A random-field ferromagnet on the square lattice, repeating every 30 sites

The infinite square lattice consists of the integer points (x, y), with metric R² = x² + y². Spins σ = ±1 have H = −Σ J σσ′ − Σ η σ, with bonds on the pairs at R² = 1. The couplings have periods (6,0) and (0,5). Counting x from 0 along each row, the rows y = 0 to 4 of a cell are abcdef, ghijkl, mnopqr, stuvwx, yzABCD. Two letters name a bond, which may cross into the next cell. Unless listed, J = 1 and η = 0.

Sample 1: η = 1 on s, D; η = −2 on z; η = 2 on h, q; η = −3 on d, y; η = 3 on C; η = −4 on j, k, A; η = 4 on f, i, p.
Sample 2: η = −1 on o, C; η = 1 on g, A; η = −2 on k, w, z, B; η = 2 on v, x; η = −3 on e, f; η = 3 on j, n, t; η = −4 on m, u, D; η = 4 on c, d, h, i, l, p, y.
Sample 3: η = −1 on n, q, s; η = 1 on a, x; η = −2 on l; η = 2 on c, e; η = −3 on r; η = 3 on t, u, B; η = −4 on m, o; η = 4 on j.
Sample 4: η = −1 on g, x, y; η = 1 on b, c, f, h; η = −2 on d, i, j, k, n, o; η = 2 on l, A; η = −3 on r, w, C; η = 3 on e, s, t, v, D; η = 4 on a, z, B.

Bound each sample's ground-state energy per cell, E₀, over all configurations of the infinite lattice.

Per cell, E = −S + 2W, where S is the sum of the strengths |J| and |η|, and W is that sum over the broken (positive) terms. A path of bonds between opposite fields, written [a…b], must break a bond or an end's field. If such paths are weighted so that those through each term add to at most its strength, their total weight is at most W. Those tried here repeat no letter and have at most 6 terms.

Sample 1 has S = 101. Its shortest candidates have 3 terms ([ij], [jp], [kq], [sy], [yD]), and the best weights give W ≥ 5. Breaking ij, jp, kq, sy, yD in every cell would pay for these, but gives [dBC] no break. Allowing up to 4, 5 terms (29, 85 candidates) gives 12, 16.
The certificate puts weight 1 on [ij], [jp], [kq], [dBC], [def], [dci], [flk], [fDy], [keC], [stz], [fabz], [hbcA], [hgay], [pvBA], [pouA], [ysxD]. So E₀ ≥ −101 + 2·16 = −69.
Setting σ = −1 only on a, b, c, d, j, k, y, z, A breaks af, ag, bh, ci, de, dB, ek, ij, jp, kl, kq, sy, tz, uA, yD, AB, so W = 16 and E₀ = −69. The shortest paths proved 31% of W.

Sample 2 has S = 131. Its shortest candidates have 3 terms ([AB], [dB], [de], [fl], [gm], [io], [jk], [kl], [mn], [no], [op], [tu], [tz], [uA], [uv], [vB], [vw], [wx], [xD], [yD], [yz], [zA]), and the best weights give W ≥ 17. Breaking de, dB, fl, gm, jk, kl, mn, tu, tz, wx, xD, yz, yD, o, v, A in every cell (a single letter is a field) would pay for these, but gives [cAu] no break. Allowing up to 4, 5 terms (83, 272 candidates) gives 24, 25.
The certificate puts weight 1 on [de], [fl], [gm], [io], [jk], [mn], [tz], [tu], [uv], [vB], [xD], [yz], [yD], [AB], [cAu], [ekl], [fay], [msy], [mrx], [nou], [pvw], [dBCe], [kqrl], [pqwC], [tsxw]. So E₀ ≥ −131 + 2·25 = −81.
Setting σ = −1 only on e, f, k, m, q, r, s, w, x, B, C, D breaks af, de, dB, fl, gm, jk, kl, lr, mn, pq, st, sy, vw, vB, yD, AB, o, u, x, z, so W = 25 and E₀ = −81. The shortest paths proved 68% of W.

Sample 3 has S = 95. Its shortest candidates have 3 terms ([nt], [ou], [rx], [st], [sx]), and the best weights give W ≥ 4. Breaking nt, ou, rx, s in every cell would pay for these, but gives [agm] no break. Allowing up to 4, 5, 6 terms (30, 81, 308 candidates) gives 10, 13, 14.
The certificate puts weight 1 on [ou], [rx], [st], [agl], [efl], [jpo], [jkq], [jio], [ont], [cihn], [eklr], [cbhgm], [msyzt], [rqwvu]. So E₀ ≥ −95 + 2·14 = −67.
Setting σ = −1 only on g, l, m, n, o, r breaks ag, fl, gh, hn, io, kl, ms, nt, op, ou, qr, rx, q, s, so W = 14 and E₀ = −67. The shortest paths proved 29% of W.

Sample 4 has S = 119. Its shortest candidates have 3 terms ([BC], [CD], [ag], [ay], [cd], [ci], [dB], [de], [eC], [ek], [gh], [gl], [hi], [hn], [kl], [lr], [nt], [sx], [sy], [vw], [xD], [yD], [yz]), and the best weights give W ≥ 15. Breaking de, dB, ek, eC, kl, lr, nt, vw, BC, CD, c, g, h, x, y in every cell would pay for these, but gives [bhn] no break. Allowing up to 4, 5 terms (84, 312 candidates) gives 21, 22.
The certificate puts weight 1 on [ci], [de], [ek], [eC], [gl], [hi], [kl], [nt], [sy], [sx], [vw], [BC], [CD], [dcA], [flr], [jpv], [jdB], [nms], [ouA], [rxD], [agmr], [bhno]. So E₀ ≥ −119 + 2·22 = −75.
Setting σ = +1 only on a, b, c, e, f, s, t, u, v, y, z, A, B, D breaks ag, bh, cd, ci, de, dB, ek, eC, fl, ms, nt, ou, pv, sx, vw, xD, BC, CD, h, l, y, so W = 22 and E₀ = −75. The shortest paths proved 68% of W.

All this took 0.2 s, with the cell's paths already listed.